Bazley's bounds for two electrons on a sphere

Two electrons on the surface of a sphere in ℝ³ have H = −½(∇₁² + ∇₂²) + V, with V = 10/r along the chord r, for unit radius. For a radius of 10 bohr the energy is E/100 hartree. E is the lowest level of symmetry ¹Fᵉ, whose states are functions of r times (ζ₁z₂ − ζ₂z₁)(ζ₁² − ζ₂²), with ζ = x + iy.

Bounds are rounded outwards (lower ones down, upper ones up). Gaps come from the printed numbers.

Write the state as f(r) times the free state with orbital momenta 1 and 3. On f, H = 7 + K + V, and means ⟨…⟩ have the weight r⁵(4 − r²)² on [0, 2]. Here Krᵏ = ¼k(k + 10) rᵏ − k(k + 4) rᵏ⁻², so Kr² = −12 + 6r² and Kr⁴ = −32r² + 14r⁴. ⟨Krᵏ⟩ = 0 and ⟨r⟩ = 320/231 give ⟨r⁻¹⟩ = 16/21, ⟨r²⟩ = 2, ⟨r³⟩ = 1280/429, ⟨r⁴⟩ = 32/7, ⟨r⁵⟩ = 1024/143, ⟨r⁶⟩ = 80/7, ⟨r⁷⟩ = 4096/221, ⟨r⁸⟩ = 640/21 and ⟨r⁹⟩ = 16384/323.

K has eigenfunctions f₀ = 1, f₁ = 1 − (1/2)r² and f₂ = 1 − (7/6)r² + (7/24)r⁴, at 0, 6 and 14, and ⟨f₁²⟩ = ⟨1 − r² + (1/4)r⁴⟩ = 1 − 2 + 8/7 = 1/7 and ⟨f₂²⟩ = ⟨1 − (7/3)r² + (35/18)r⁴ − (49/72)r⁶ + (49/576)r⁸⟩ = 1 − 14/3 + 80/9 − 70/9 + 70/27 = 1/27. If P projects on the first n, Schwarz's inequality gives Bazley's V ≥ P(PV⁻¹P)⁻¹P. K plus this smaller operator is an n × n matrix with all other levels untouched, so its levels are lower bounds. V⁻¹ = r/10 needs
⟨f₀|r|f₀⟩ = ⟨r⟩ = 320/231
⟨f₀|r|f₁⟩ = ⟨r − (1/2)r³⟩ = 320/231 − 640/429 = −320/3003
⟨f₁|r|f₁⟩ = ⟨r − r³ + (1/4)r⁵⟩ = 320/231 − 1280/429 + 256/143 = 192/1001
⟨f₀|r|f₂⟩ = ⟨r − (7/6)r³ + (7/24)r⁵⟩ = 320/231 − 4480/1287 + 896/429 = −64/9009
⟨f₁|r|f₂⟩ = ⟨r − (5/3)r³ + (7/8)r⁵ − (7/48)r⁷⟩ = 320/231 − 6400/1287 + 896/143 − 1792/663 = −3776/153153
⟨f₂|r|f₂⟩ = ⟨r − (7/3)r³ + (35/18)r⁵ − (49/72)r⁷ + (49/576)r⁹⟩ = 320/231 − 8960/1287 + 17920/1287 − 25088/1989 + 12544/2907 = 142400/2909907.
Normalized, V⁻¹ ≈ [[0.1385, −0.02819, −0.003691], [−0.02819, 0.1343, −0.03390], [−0.003691, −0.03390, 0.1321]], which is inverted before rounding.
n = 1 gives the level 10/(320/231) ≈ 7.219, but f₁ stays at 6, so only E − 7 ≥ 6.
For n = 2, inverting and adding K gives [[7.541, 1.583], [1.583, 13.780]], with lowest eigenvalue 10.6605 − √(3.1195² + 1.583²) ≈ 7.162 < 14, so E − 7 ≥ 7.162.
For n = 3, inverting and adding K gives [[7.5952, 1.7625, 0.6643], [1.7625, 14.3727, 2.1971], [0.6643, 2.1971, 22.1506]], with lowest eigenvalue 7.163 < 24, so E − 7 ≥ 7.163.

From above, ⟨1/r − (1/2)r⟩ = 16/21 − 160/231 = 16/231 and ⟨1/r − r + (1/4)r³⟩ = 16/21 − 320/231 + 320/429 = 368/3003 give the Ritz matrix [[7.619, 1.833], [1.833, 14.578]], with lowest eigenvalue 11.0985 − √(3.4795² + 1.833²) ≈ 7.166. Here are the bounds on E − 7, with gaps relative to V's shift of this level, about 7.16.
n | lower | upper | gap
1 | 6.000 | 7.620 | 23%
2 | 7.1621 | 7.1660 | 0.054%
4 | 7.16352 | 7.16393 | 0.0057%
8 | 7.163770 | 7.163796 | 0.00036%
16 | 7.1637902 | 7.1637914 | 1.7×10⁻⁵%
32 | 7.163791234 | 7.163791281 | 6.6×10⁻⁷%
Even functions miss the cusp f′(0)/f(0) = 2. Inner projections and Rayleigh–Ritz on 4 powers of r, odd ones included (10 ms), give 7.163791262 ≤ E − 7 ≤ 7.163791285. Altogether 14.163791262 ≤ E ≤ 14.163791281.